Comparing two shapes by bounds, starting from 5 electrons in 5 orbitals of CH₂=CHCH₂···H···OCH₃ with H1 1.79 Å from C2 and 1.01 Å from O

The reacting complex CH₂=CHCH₂···H···OCH₃, with H1 1.79 Å from C2 and 1.01 Å from O, in a straight line. Bond lengths in Å: C11–H12 1.09. We keep 5 electrons in 5 localized ROHF/6-31G orbitals of the doublet, and freeze the other 36. Filled in the mean field: 1 = σ(H1–O), 2 = σ(C11–H12). Half filled: 3 = sp(C2). Empty: 4 = σ*(C11–H12), 5 = σ*(H1–O).
H = Σ h_pq E_pq + ½ Σ (pq|rs) (E_pq E_rs − δ_qr E_ps), where E_pq = a†_p↑ a_q↑ + a†_p↓ a_q↓. It is defined by these rounded integrals, in millihartree, with h_pq = h_qp and (pq|rs) = (qp|rs) = (rs|pq). Any others are small, and are set to zero.
h11 = −2470, h22 = −1987, h33 = −1262, h44 = −1121, h55 = −1320, h12 = 36, h13 = 84, h14 = −12, h15 = 78, h23 = −3, h24 = −92, h25 = −11, h34 = 3, h35 = −190, h45 = −2
(11|11) = 801, (11|22) = 247, (11|33) = 294, (11|44) = 252, (11|55) = 689, (22|22) = 689, (22|33) = 142, (22|44) = 635, (22|55) = 226, (33|33) = 513, (33|44) = 144, (33|55) = 345, (44|44) = 633, (44|55) = 230, (55|55) = 670
(12|12) = 2, (13|13) = 26, (14|14) = 3, (15|15) = 176, (24|24) = 159, (25|25) = 2, (35|35) = 46, (45|45) = 2
(11|12) = 4, (11|13) = −78, (11|14) = 33, (11|15) = −62, (11|23) = 4, (11|24) = 39, (11|25) = 14, (11|34) = −8, (11|35) = 92, (11|45) = −10, (22|12) = −7, (22|13) = −22, (22|14) = −17, (22|15) = −31, (22|23) = −16, (22|24) = −2, (22|25) = −17, (22|34) = 7, (22|35) = 27, (22|45) = 10, (33|12) = 4, (33|13) = 37, (33|14) = 7, (33|15) = 34, (33|23) = 11, (33|24) = 17, (33|25) = 5, (33|35) = −67, (44|12) = −5, (44|13) = −22, (44|14) = −17, (44|15) = −29, (44|23) = −14, (44|24) = −13, (44|25) = −16, (44|34) = 7, (44|35) = 27, (44|45) = 10, (55|12) = 6, (55|13) = −40, (55|14) = 27, (55|15) = 12, (55|23) = 6, (55|24) = 33, (55|25) = 15, (55|34) = −6, (55|35) = 66, (55|45) = −5
(12|15) = 6, (12|24) = −7, (13|14) = −4, (13|15) = 47, (13|24) = −3, (13|34) = 2, (13|35) = −23, (13|45) = 4, (14|15) = −4, (14|24) = 2, (14|35) = 4, (15|23) = 2, (15|24) = −3, (15|25) = 5, (15|34) = 3, (15|35) = −21, (15|45) = 13, (23|24) = 4, (23|35) = −2, (24|25) = 5, (24|34) = −6, (24|35) = 4, (24|45) = −9, (25|35) = 2, (35|45) = −2

H′ is for the same electrons at another shape. The reacting complex CH₂=CHCH₂···H···OCH₃, with H1 2.38 Å from C2 and 0.97 Å from O, in a straight line. Bond lengths in Å: C11–H12 1.09. The orbitals are named as before.
H′ has the same form, plus the constant −55 for the change in the energy of the nuclei and frozen electrons:
h11 = −2481, h22 = −1972, h33 = −1086, h44 = −1106, h55 = −1333, h12 = 33, h13 = 41, h14 = −11, h15 = 117, h24 = −89, h25 = −6, h34 = 2, h35 = −111
(11|11) = 833, (11|22) = 248, (11|33) = 217, (11|44) = 253, (11|55) = 708, (22|22) = 690, (22|33) = 120, (22|44) = 636, (22|55) = 230, (33|33) = 531, (33|44) = 122, (33|55) = 252, (44|44) = 634, (44|55) = 234, (55|55) = 675
(12|12) = 2, (13|13) = 5, (14|14) = 3, (15|15) = 183, (24|24) = 159, (25|25) = 2, (35|35) = 16, (45|45) = 2
(11|12) = 6, (11|13) = −38, (11|14) = 33, (11|15) = −85, (11|24) = 40, (11|25) = 13, (11|34) = −4, (11|35) = 51, (11|45) = −11, (22|12) = −6, (22|13) = −9, (22|14) = −16, (22|15) = −33, (22|23) = −6, (22|24) = −2, (22|25) = −18, (22|34) = 2, (22|35) = 15, (22|45) = 11, (33|12) = 2, (33|13) = 15, (33|14) = 4, (33|15) = 32, (33|23) = 4, (33|24) = 13, (33|25) = 4, (33|35) = −48, (44|12) = −5, (44|13) = −9, (44|14) = −16, (44|15) = −32, (44|23) = −6, (44|24) = −14, (44|25) = −17, (44|34) = 2, (44|35) = 15, (44|45) = 11, (55|12) = 6, (55|13) = −22, (55|14) = 27, (55|15) = −12, (55|23) = 2, (55|24) = 34, (55|25) = 14, (55|34) = −3, (55|35) = 45, (55|45) = −6
(12|15) = 5, (12|24) = −7, (13|14) = −2, (13|15) = 21, (13|24) = −2, (13|35) = −4, (14|15) = −5, (14|24) = 2, (14|35) = 2, (15|24) = −4, (15|25) = 5, (15|35) = −8, (15|45) = 13, (24|25) = 6, (24|34) = −3, (24|35) = 2, (24|45) = −9

Which shape has the lower doublet level? Prove the answer, and then bound the difference from both sides. The answer is for these Hamiltonians, not the real molecule. The exact low levels and their states were computed first, by diagonalization. No proof relies on them, but they were used to pose the problem, and help to choose where to start, which bounds to try or keep and when to stop. A ket such as |2udu0⟩ is the normalized, spin-adapted configuration with those occupations n1, n2, …, where u and d are single electrons that raise and lower the running spin by ½ (Condon–Shortley phases, creators in orbital order). Numbers are shown rounded, so 0.00 need not be exactly zero, and bounds are rounded outwards. Any number whose inputs aren't all shown comes from unrounded values, and a list of the lowest or largest may stop within a tie.

Setting up
E₁ ≤ E₂ ≤ … are the levels of H on the 75 doublet configurations of 5 electrons.
Measure energies from ⟨22u00|H|22u00⟩ = 2h11 + 2h22 + h33 + (11|11) + (22|22) + 4(11|22) + 2(11|33) + 2(22|33) − 2(12|12) − (13|13) = −2·2470 − 2·1987 − 1262 + 801 + 689 + 4·247 + 2·294 + 2·142 − 2·2 − 26 = −6856. The mean field of |22u00⟩, F_pq = h_pq + Σ_r n_r [(pq|rr) − ½(pr|rq)], has F11 = −896, F22 = −664, F33 = −159.5, F44 = 635, F55 = 654, F12 = 37, F13 = −19.5 and F35 = −32.5, with the rest at most 5.5 in size.
The lowest diagonal energies:
  |22u00⟩ at 0
  ⟨2u200|H|2u200⟩ = F33 − F22 + ½(33|33) − (22|33) = −159.5 + 664 + ½·513 − 142 = 619 (σ(C11–H12) → sp(C2))
  ⟨u2200|H|u2200⟩ = F33 − F11 + ½(33|33) − (11|33) + ½(13|13) = −159.5 + 896 + ½·513 − 294 + ½·26 = 712 (σ(H1–O) → sp(C2))
E′₁ ≤ E′₂ ≤ … are the levels of H′ on the 75 doublet configurations of 5 electrons. In the working for a level of H′, every H and integral refers to H′. The mean field of |22u00⟩ in H′ has F11 = −939.5, F22 = −668, F33 = −151.5, F44 = 632, F55 = 602, F12 = 35 and F35 = −24, with the rest at most 7.5 in size.
The lowest diagonal energies:
  |22u00⟩ at −11
  ⟨2u200|H′|2u200⟩ = −11 + F33 − F22 + ½(33|33) − (22|33) = −11 − 151.5 + 668 + ½·531 − 120 = 651 (σ(C11–H12) → sp(C2))
  ⟨2udu0|H′|2udu0⟩ = −11 + F44 − F22 − (22|44) + ½(24|24) = −11 + 632 + 668 − 636 + ½·159 = 732.5 (σ(C11–H12) → σ*(C11–H12))
  |2200u⟩ at 764

Second-order estimates
A configuration with coupling r that lies Δ higher should lower a state by the gain √(Δ²/4 + r²) − Δ/2 ≈ r²/Δ. Summed gains steer the work but prove nothing:
  E₁ from |22u00⟩: 0 − 15 for |20u20⟩ (r = 159, Δ = 1698) − 14 for |02u02⟩ (r = 176, Δ = 2167) − 1.2 for |0220u⟩ (r = −47, Δ = 1902) − 1.2 for the rest = −31
  E′₁ from |22u00⟩: −11 − 16 for |02u02⟩ (r = 183, Δ = 2125) − 15 for |20u20⟩ (r = 159, Δ = 1698) − 0.22 for |0220u⟩ (r = −21, Δ = 2010) − 0.22 for the rest = −42

So try to prove E′₁ − E₁ < 0, which takes an upper bound on E′₁ and a lower bound on E₁.

A trial state for E′₁
Let ψ be the normalized lowest state in a trial space of selected configurations, with the mean μ (an upper bound), the residual r = (H − μ)ψ and the variance σ² = |r|². Select |22u00⟩. Then μ = −11.0 and σ² = 59600. Each addition cancels its share of σ², but brings new residuals.
Candidates to add:
  |20u20⟩ (σ(C11–H12)² → σ*(C11–H12)²): r = 159, Δ = 1698, gain 15, share 42%
  |02u02⟩ (σ(H1–O)² → σ*(H1–O)²): r = 183, Δ = 2125, gain 16, share 56%
This step's goal is to bring the upper bound on E′₁ below −38.3. Steps of one configuration were tried first, but the best falls short of that. Add both. Then μ = −41.17 and σ² = 2330.

A lower bound on E₁
Gershgorin's theorem, with positive weights w, comes from a square (w_g c_f ± w_f c_g)² in the amplitudes of each two coupled configurations. Outside a chosen model space, it puts H above the diagonal matrix G_f = H_ff − R_f/w_f, with R_f = Σ |H_fg| w_g over the others outside. If the model space has m configurations, then by min-max level m + 1 is at least the lowest row G_f.
Take an empty model space. Equal weights give:
  |22u00⟩: 0 − (176 to |02u02⟩ + 159 to |20u20⟩ + 47 to |0220u⟩ + 155 to 36 others) = −537
  |2u200⟩: 619 − (176 to |0u202⟩ + 114 to |2uu0d⟩ + 93 to |uu20d⟩ + 406 to 32 others) = −170
The other 73 rows are at least −139. So E₁ ≥ −537. No weights can lift every row above a configuration's second-order energy, the lowest root of t = H_ff − Σ H_fg²/(H_gg − t), since each neighbour g needs w_g ≥ |H_fg| w_f/(H_gg − t). The lowest root, for |22u00⟩, is t = 0 − 159²/(1698 − t) − 176²/(2167 − t) − 47²/(1902 − t) − … = −31. To reach a target t, start at w = 1 and keep raising each weight to the first whole number above R_f/(H_ff − t).
Try the target t = −41. Three rows fall short, needing 537/41 = 13 for |22u00⟩, 789/660 = 1.2 for |2u200⟩ and 850/753 = 1.1 for |u2200⟩. The weights settle at 51 for |22u00⟩; 5 for |20u20⟩ and |02u02⟩; 3 for |u2200⟩, |u2d0u⟩, |u2u0d⟩ and |0220u⟩; 2 for |2u200⟩, |2200u⟩ and |u2002⟩; 1 elsewhere. For example:
  |22u00⟩: 0 − (176·5 to |02u02⟩ + 159·5 to |20u20⟩ + 397 to 37 others)/51 = −41
  |20u20⟩: 1698 − (159·51 to |22u00⟩ + 176 to |00u22⟩ + 329 to 38 others)/5 = −25
So E₁ ≥ −41.

Hence E′₁ − E₁ ≤ −41.1 + 41 = −0.1, which is below 0. The second shape is lower.

A lower bound on E′₂
Bounds on E′₂, E′₃, E′₄ and E′₅ were sought with four model spaces from a greedy search, and the one below was picked for a wide gap, favouring fewer states to follow.
Take |22u00⟩ as the model space. Equal weights give:
  |2u200⟩: 651 − (183 to |0u202⟩ + 82 to |uu20d⟩ + 77 to |2uu0d⟩ + 289 to 28 others) = 20
  |2udu0⟩: 732.5 − (183 to |0udu2⟩ + 137.7 to |2uud0⟩ + 29 to |u2du0⟩ + 163 to 35 others) = 220
  |u2200⟩: 828 − (159 to |u0220⟩ + 119 to |0220u⟩ + 95.5 to |u2u0d⟩ + 300.8 to 30 others) = 154
The other 71 rows are at least 232. So E′₂ ≥ 20. The lowest root, for |2u200⟩, is t = 651 − 183²/(2871 − t) − 77²/(1048 − t) − 37²/(828 − t) − … = 603. The true limit for weights is 582 (computed), the lowest level outside the model space if every coupling is made negative.
Take the target t = 550, which bisection finds to be the highest multiple of 50 that weights of up to 40 reach. Eight rows fall short, the worst needing 631/101 = 6.2 for |2u200⟩, 512/182.5 = 2.8 for |2udu0⟩ and 674/278 = 2.4 for |u2200⟩. The weights settle at 16 for |2u200⟩; 8 for |u2200⟩; 6 for |2udu0⟩ and |u2d0u⟩; 2 to 4 for 14 more; 1 elsewhere. For example:
  |2u200⟩: 651 − (183·2 to |0u202⟩ + 77·4 to |2uu0d⟩ + 923 to 29 others)/16 = 551
  |u2200⟩: 828 − (37·16 to |2u200⟩ + 85·6 to |u2d0u⟩ + 1059 to 31 others)/8 = 558
So E′₂ ≥ 550. If the first level is E and the second is at least β > μ, then ⟨(H − E)(H − β)⟩ ≥ 0 gives Temple's bound E ≥ μ − σ²/(β − μ), whose last term is the loss. With β = 550, E′₁ ≥ −41.168 − 2330/591 = −45.12.

A trial state for E₁
Select |22u00⟩. Then μ = 0.0 and σ² = 60100. From here, aim for a window of at most 2 on E′₁ − E₁.
Candidates to add:
  |20u20⟩ (σ(C11–H12)² → σ*(C11–H12)²): r = 159, Δ = 1698, gain 15, share 42%
  |0220u⟩: r = −47, Δ = 1902, gain 1.2, share 4%
  |02u02⟩ (σ(H1–O)² → σ*(H1–O)²): r = 176, Δ = 2167, gain 14, share 52%
Add |20u20⟩ and |02u02⟩, the best two of these for μ. Then μ = −28.7 and σ² = 6220.

A lower bound on E₂
Bounds on E₂, E₃, E₄ and E₅ were sought with four model spaces from a greedy search, and the one below was picked for a wide gap, favouring fewer states to follow.
Take |22u00⟩ as the model space. Equal weights give:
  |2u200⟩: 619 − (176 to |0u202⟩ + 114 to |2uu0d⟩ + 93 to |uu20d⟩ + 406 to 32 others) = −170
  |u2200⟩: 712 − (159 to |u0220⟩ + 145 to |u2d0u⟩ + 136 to |u2u0d⟩ + 409 to 33 others) = −137
The other 72 rows are at least 80. So E₂ ≥ −170. The lowest root, for |2u200⟩, is t = 619 − 114²/(1141 − t) − 176²/(2910 − t) − 41²/(712 − t) − … = 552. The true limit for weights is 487 (computed).
Take the target t = 400, which bisection finds to be the highest multiple of 50 that weights of up to 10 reach. Eight rows fall short, the worst needing 789/219 = 3.6 for |2u200⟩, 849/312 = 2.7 for |u2200⟩ and 663/343.5 = 1.9 for |2udu0⟩. The weights settle at 9 for |2u200⟩ and |u2200⟩; 5 for |u2d0u⟩; 4 for |2udu0⟩, |2200u⟩ and |u2u0d⟩; 2 to 3 for 19 more; 1 elsewhere. For example:
  |2u200⟩: 619 − (41·9 to |u2200⟩ + 176·2 to |0u202⟩ + 1206 to 33 others)/9 = 405
  |u2200⟩: 712 − (145·5 to |u2d0u⟩ + 136·4 to |u2u0d⟩ + 1384 to 34 others)/9 = 417
So E₂ ≥ 400. With β = 400, E₁ ≥ −28.75 − 6220/429 = −43.3.

Now E′₁ − E₁ lies in [−16.42, −0.16], whose width has 3.96 from E′₁ and 12.3 from E₁.

Improving the trial state for E₁
Candidates to add:
  |u2u0d⟩ (σ(H1–O) → σ*(H1–O)): r = 0.993·14.7 + 0.080·104 = 22.9, Δ = 1187, gain 0.44, share 8%
  |u2d0u⟩: r = −0.993·24.04 + 0.080·27.6 = −21.7, Δ = 1017, gain 0.46, share 8%
  |u2002⟩ (σ(H1–O) sp(C2) → σ*(H1–O)²): r = 0.993·21 + 0.080·19 = 22, Δ = 1754, gain 0.28, share 8%
  |udu02⟩: r = −0.993·7.07 − 0.080·56.6 = −11.5, Δ = 2164, gain 0.061, share 2%
  |0220u⟩ (σ(H1–O)² → sp(C2) σ*(H1–O)): r = −0.993·47 − 0.080·137 = −57.6, Δ = 1931, gain 1.7, share 53%
  |00u22⟩ (σ(H1–O)² σ(C11–H12)² → σ*(C11–H12)² σ*(H1–O)²): r = −0.091·176 − 0.080·159 = −28.7, Δ = 3892, gain 0.21, share 13%
This step's goal is to bring the window on E₁ below 0.92. Steps of up to six configurations were tried, but the best of each size falls short of that, so settle for a smaller one. Add all but |u2d0u⟩ and |udu02⟩, the best four of these for the window. Then μ = −31.43 and σ² = 1180. So E₁ ≥ −31.427 − 1180/431 = −34.17. Choosing by gain gives μ = −31.65, σ² = 1611, E₁ ≥ −35.39.

Now E′₁ − E₁ lies in [−13.7, −6.99], whose width has 3.96 from E′₁ and 2.75 from E₁.

Improving the trial state for E′₁
Candidates to add:
  |20uud⟩: r = 0.992·7.35 + 0.091·7.3 = 8.0, Δ = 1970, gain 0.032, share 3%
  |u2u0d⟩: r = 0.084·92 + 0.992·2.45 = 10.2, Δ = 1152, gain 0.090, share 4%
  |u2002⟩: r = 0.992·8 + 0.084·13 = 9.0, Δ = 1759, gain 0.046, share 3%
  |udu02⟩: r = −0.992·7.1 − 0.084·51 = −11.3, Δ = 2076, gain 0.062, share 5%
  |0220u⟩ (σ(H1–O)² → sp(C2) σ*(H1–O)): r = −0.992·21 − 0.084·84 = −27.9, Δ = 2040, gain 0.38, share 33%
  |00u22⟩ (σ(H1–O)² σ(C11–H12)² → σ*(C11–H12)² σ*(H1–O)²): r = −0.0913·183 − 0.084·159 = −30.1, Δ = 3851, gain 0.235, share 39%
This step's goal is to bring the window on E′₁ below 0.92. Steps of fewer configurations were tried first, but the best of each size falls short of that. Add all but |20uud⟩ and |u2002⟩, the best four of these for the window. Then μ = −41.94 and σ² = 453. So E′₁ ≥ −41.9397 − 453/592 = −42.71.

Now E′₁ − E₁ lies in [−11.29, −7.76], whose width has 0.78 from E′₁ and 2.75 from E₁.

Improving the trial state for E₁
The largest |r| are 21 on |u2d0u⟩, 12 on |udu02⟩ and 10 on |0022u⟩. Totals above each cut:
  above 10: three configurations, gain 0.53, share 58%
  above 5: eight configurations, gain 0.63, share 75%
  above 3: 23 configurations, gain 0.78, share 95%
  above 2: 30 configurations, gain 0.80, share 98%
This step's goal is to bring the window on E₁ below 1.1. Of the cuts on |r| that were tried (20, 10, 5 and 3), take the highest that meets the goal. Add all above 5, and then any whose new residuals are above it, which takes the trial space from seven to 18 configurations. Then μ = −32.17 and σ² = 256. So E₁ ≥ −32.174 − 256/432 = −32.77.

Result
E′₁ lies in [−42.71, −41.93] and E₁ lies in [−32.77, −32.17]. So the change in energy, E′₁ − E₁, is between −42.71 + 32.17 = −10.54 and −41.93 + 32.77 = −9.16, or in [−27.7, −24.0] kJ/mol. Diagonalization gives E′₁ − E₁ = −9.861 (computed). The trial means for E′₁ and E₁ are 0.232 and 0.137 too high, so their difference is off by 0.095. Separate bounds can't use that cancellation, and their widths add up to 1.38.